Temple and Lehmann bounds for a harmonic trap with a Gaussian plug in the p wave

In the continuum in three dimensions, H = −½∇² + V(r) (ħ = 1, unit mass), with V(r) = r²/2 + 20e^(−0.5r²). Bound the lowest level E with ℓ = 1, using N-term polynomials in r times r² e^(−r) or in r² times r² e^(−0.175r²) as reduced radial functions. Errors are relative to the kinetic energy.

Bounds are rounded outwards (lower ones down, upper ones up), and Temple's parameter ρ is rounded down. Errors and the gap come from the printed numbers.

Temple's bound, E ≥ ⟨H⟩ − σ²/(ρ − ⟨H⟩) with σ² = ⟨H²⟩ − ⟨H⟩², follows from (H − E)(H − ρ) ≥ 0. It needs a ρ above ⟨H⟩ and no higher than the rest of this sector's spectrum. A validated node count allows ρ = 7.6. For reference, node counting gives 5.3499 < E < 5.3500, with a kinetic energy near 0.745. The tables give the N-term Ritz upper bound, that state's variance and Temple bound, and Lehmann's lower bound. Brackets give errors from the middle of the node count's interval.

For u = r² e^(−r), Hu/u = 2/r − 0.5 + 0.5r² + 20e^(−0.5r²). ⟨1/r⟩ = 1/2 = 0.5, ⟨r²⟩ = 7.5 and ⟨e^(−0.5r²)⟩ ≈ 0.1585025, so ⟨H⟩ ≈ 7.42005. The square is 4/r² − 2/r + 0.25 + 2r − 0.5r² + 0.25r⁴ + 80e^(−0.5r²)/r − 20e^(−0.5r²) + 20r²e^(−0.5r²) + 400e^(−r²), so ⟨H²⟩ ≈ 1.33333 − 1.00000 + 0.25000 + 5.00000 − 3.75000 + 26.25000 + 10.75528 − 3.17005 + 7.01988 + 26.63806 ≈ 69.3265 and σ² ≈ 14.2694. Temple subtracts 14.2694/0.179950 ≈ 79.30.
With u normalized and ru added, the matrices of 1, H and H² are S ≈ [[1, 2.5], [2.5, 7.5]], H ≈ [[7.42005, 18.2902], [18.2902, 61.2699]] and G ≈ [[69.3265, 169.583], [169.583, 670.674]]. From the unrounded entries, Ritz's equation is λ² − 20.37546λ + 96.07573 ≈ 0. Lehmann's bound, the best Temple bound in the span, is the root below ρ of det(G − ρH − λ(H − ρS)), here λ² + 48.5315λ − 1349.48 ≈ 0.
N | Ritz | its σ² | its Temple bound | Lehmann
1 | 7.4201 (278%) | 14.269 | −71.9 (10400%) | −71.9 (10400%)
2 | 7.4104 (277%) | 14.37 | −68.4 (9900%) | −68.3 (9890%)
3 | 6.342 (133%) | 10.09 | −1.68 (944%) | 0.36 (670%)
4 | 5.921 (77%) | 5.964 | 2.36 (401%) | 3.47 (252%)
6 | 5.777 (57%) | 6.53 | 2.19 (424%) | 4.07 (172%)
8 | 5.513 (22%) | 2.76 | 4.19 (156%) | 4.920 (58%)
At N = 8 (2.5 s), the Ritz state's innermost 1% of probability carries 46% of σ², and its outermost 1% carries 36%.

For u = r² e^(−0.175r²), Hu/u = 0.875 + 0.43875r² + 20e^(−0.5r²). ⟨r²⟩ = 50/7 ≈ 7.142857 and ⟨e^(−0.5r²)⟩ = 49√119/4913 ≈ 0.1087985, so ⟨H⟩ ≈ 6.18490. The square is 0.765625 + 0.7678125r² + 0.1925015625r⁴ + 35e^(−0.5r²) + 17.55r²e^(−0.5r²) + 400e^(−r²), so ⟨H²⟩ ≈ 0.766 + 5.484 + 13.750 + 3.808 + 5.616 + 13.690 ≈ 43.114 and σ² ≈ 4.861. Temple subtracts 4.861/1.415 ≈ 3.435.
Adding r²u gives S ≈ [[1, 7.14286], [7.14286, 71.4286]], H ≈ [[6.1849, 43.9892], [43.9892, 506.072]] and G ≈ [[43.1137, 296.643], [296.643, 4030.78]]. From the unrounded entries, Ritz's equation is λ² − 15.6522λ + 58.5528 ≈ 0. Lehmann's is λ² − 16.5660λ + 39.6171 ≈ 0.
N | Ritz | its σ² | its Temple bound | Lehmann
1 | 6.185 (112%) | 4.861 | 2.74 (350%) | 2.74 (350%)
2 | 6.185 (112%) | 4.81 | 2.78 (345%) | 2.89 (330%)
3 | 5.784 (58%) | 2.594 | 4.355 (134%) | 4.702 (87%)
4 | 5.496 (20%) | 1.153 | 4.947 (54%) | 5.159 (26%)
6 | 5.399 (6.6%) | 0.474 | 5.183 (22%) | 5.240 (15%)
8 | 5.385 (4.7%) | 0.4032 | 5.202 (20%) | 5.289 (8.2%)
At N = 8 (0.1 s), the Ritz state's innermost 1% of probability carries 30% of σ², and its outermost 1% carries 41%.

With ρ = 7.6, the tables give at best 5.289 ≤ E ≤ 5.385, a gap of 13%.